Casimir inequalities for the spin-(½, ½, 5/2, ½) Heisenberg ladder with columnar dimerization

Each cell n ∈ ℤ has spins aₙ, bₙ, cₙ and dₙ of lengths ½, ½, 5/2 and ½ (ħ = 1), and

H = Σₙ [4 (aₙ·cₙ + bₙ·dₙ) + 2 (cₙ·aₙ₊₁ + dₙ·bₙ₊₁) + 3 (aₙ·bₙ + cₙ·dₙ)].

Bound the ground-state energy per cell, e, in exact rationals by adding angular momenta.

Bounds and percentage ranges are rounded outwards (lower ends down, upper ends up), but a fraction's decimal after ≈ is rounded to the nearest. The gap and percentages come from the printed bounds.

Averaged over n, let x = ⟨aₙ·cₙ⟩, y = ⟨bₙ·dₙ⟩, z = ⟨cₙ·aₙ₊₁⟩, u = ⟨dₙ·bₙ₊₁⟩, v = ⟨aₙ·bₙ⟩ and w = ⟨cₙ·dₙ⟩, so that e = 4x + 4y + 2z + 2u + 3v + 3w. A block here is two groups of spins, with one coupling inside each and one between them. The pairs in a group of total length A add up to [A(A + 1) − Σs(s + 1)]/2, and groups of lengths A ≥ B have a scalar product in [−B(A + 1), AB]. A block's lowest level is a linear inequality on the means, and a linear program combines these.

Single bonds give x ≥ −7/4, y ≥ −3/4, z ≥ −7/4, u ≥ −3/4, v ≥ −3/4 and w ≥ −7/4, so e ≥ −7 − 3 − 7/2 − 3/2 − 9/4 − 21/4 = −45/2 = −22.5.

Blocks of three spins:
- a₂·(c₁ + c₂) ≥ −½×(5 + 1), so x + z ≥ −3 (the last optimum had −7/2).
- a₁·(b₁ + c₁) ≥ −½×(3 + 1), so x + v ≥ −2 (was −5/2).
- d₁·(b₁ + b₂) ≥ −½×(1 + 1), so y + u ≥ −1 (was −3/2).
- b₁·(a₁ + d₁) ≥ −½×(1 + 1), so y + v ≥ −1 (was −3/2).
- d₁·(b₁ + c₁) ≥ −½×(3 + 1), so y + w ≥ −2 (was −5/2).
- d₁·(c₁ + b₂) ≥ −½×(3 + 1), so u + w ≥ −2 (was −5/2).
Then e = 2(x + z) + 2(x + v) + (y + u) + (y + v) + 2(y + w) + (u + w) ≥ −6 − 4 − 1 − 1 − 4 − 2 = −18. An optimal point is x = −3/2, y = −1/2, z = −3/2, u = −1/2, v = −1/2, w = −3/2.

Blocks of four spins:
- d₁·(b₁ + c₁ + b₂) ≥ −½×(7/2 + 1), so y + u + w ≥ −9/4 (was −5/2).
Then e = 2(x + z) + 2(x + v) + 2(y + u + w) + (y + v) + (y + w) ≥ −6 − 4 − 9/2 − 1 − 2 = −35/2 = −17.5. An optimal point is x = −7/4, y = −3/4, z = −5/4, u = −1/4, v = −1/4, w = −5/4. Such blocks of five or six gain nothing in x, y, z, u, v and w alone.

All two-group blocks of up to six among seven consecutive spins (ordered a₁, b₁, c₁, d₁, a₂, …), with 24 unknowns, stay at −35/2.

From above, take products of blocks in which two groups at full length are coupled to their least total spin. The projection theorem gives the moments, and a bond between blocks has their product. Periods of 1 and 2 cells were searched.
- Single spins, repeated every cell: point a₁, d₁ up and b₁, c₁ down. Then x = −5/4, y = −1/4, z = −5/4, u = −1/4, v = −1/4 and w = −5/4, so e ≤ −27/2 = −13.5.
- Pairs, repeated every cell: couple c₁ with a₁ to total spin 2, pointing up, so that ⟨a₁·c₁⟩ = −7/4, ⟨cᶻ₁⟩ = 7/3 and ⟨aᶻ₁⟩ = −1/3; point b₁ up and d₁ down. Then x = −7/4, y = −1/4, z = −7/9, u = −1/4, v = −1/6 and w = −7/6, so e ≤ −253/18 ≈ −14.0556.
- Up to five spins, repeated every cell: couple b₁ + c₁ (spin 3) with a₁ + d₁ (spin 1) to total spin 2, pointing up, so that, for example, ⟨a₁·b₁⟩ = −1/3, ⟨a₁·c₁⟩ = −5/3, ⟨bᶻ₁⟩ = 4/9, ⟨cᶻ₁⟩ = 20/9 and ⟨aᶻ₁⟩ = −1/3. Then x = −5/3, y = −1/3, z = −20/27, u = −4/27, v = −1/3 and w = −5/3, so e ≤ −142/9 ≈ −15.7778.

Numerically, locally translation-invariant density matrices on 9 spins certify e ≥ −16.55001 (2 s for the best cluster tried), and a matrix-product state of bond dimension 32 certifies e ≤ −16.492 (0.7 s). The gap between the rational bounds −35/2 and −142/9 is 1.72, about 10% of |e| ≈ 16.492. By the numerical bounds, the rational lower bound's own error is 55 to 59% of that gap.

The matrix-product state has x = −1.602, y = −0.364, z = −1.242, u = −0.249, v = −0.288 and w = −1.594 (uncertified). Its excess over −35/2 is the sum of each inequality's slack times its multiplier:

inequality | slack | multiplier | product
x + z ≥ −3 | 0.156 | 2 | 0.312
x + v ≥ −2 | 0.110 | 2 | 0.220
y + u + w ≥ −9/4 | 0.043 | 2 | 0.086
y + v ≥ −1 | 0.348 | 1 | 0.348
y + w ≥ −2 | 0.042 | 1 | 0.042

These products, from the rounded means, add up to 1.008.

With coupling J on the v and w bonds, e = 4x + 4y + 2z + 2u + Jv + Jw. Other blocks then matter too:
- a₂·(c₁ + b₂ + c₂) ≥ −½×(11/2 + 1), so x + z + v ≥ −13/4.

J | optimal x, y, z, u, v, w | e ≥
0 to 4 | −7/4, −3/4, −5/4, −1/4, −1/4, −5/4 | −13 − (3/2)J
4 to 16 | −5/4, −1/4, −5/4, −1/4, −3/4, −7/4 | −9 − (5/2)J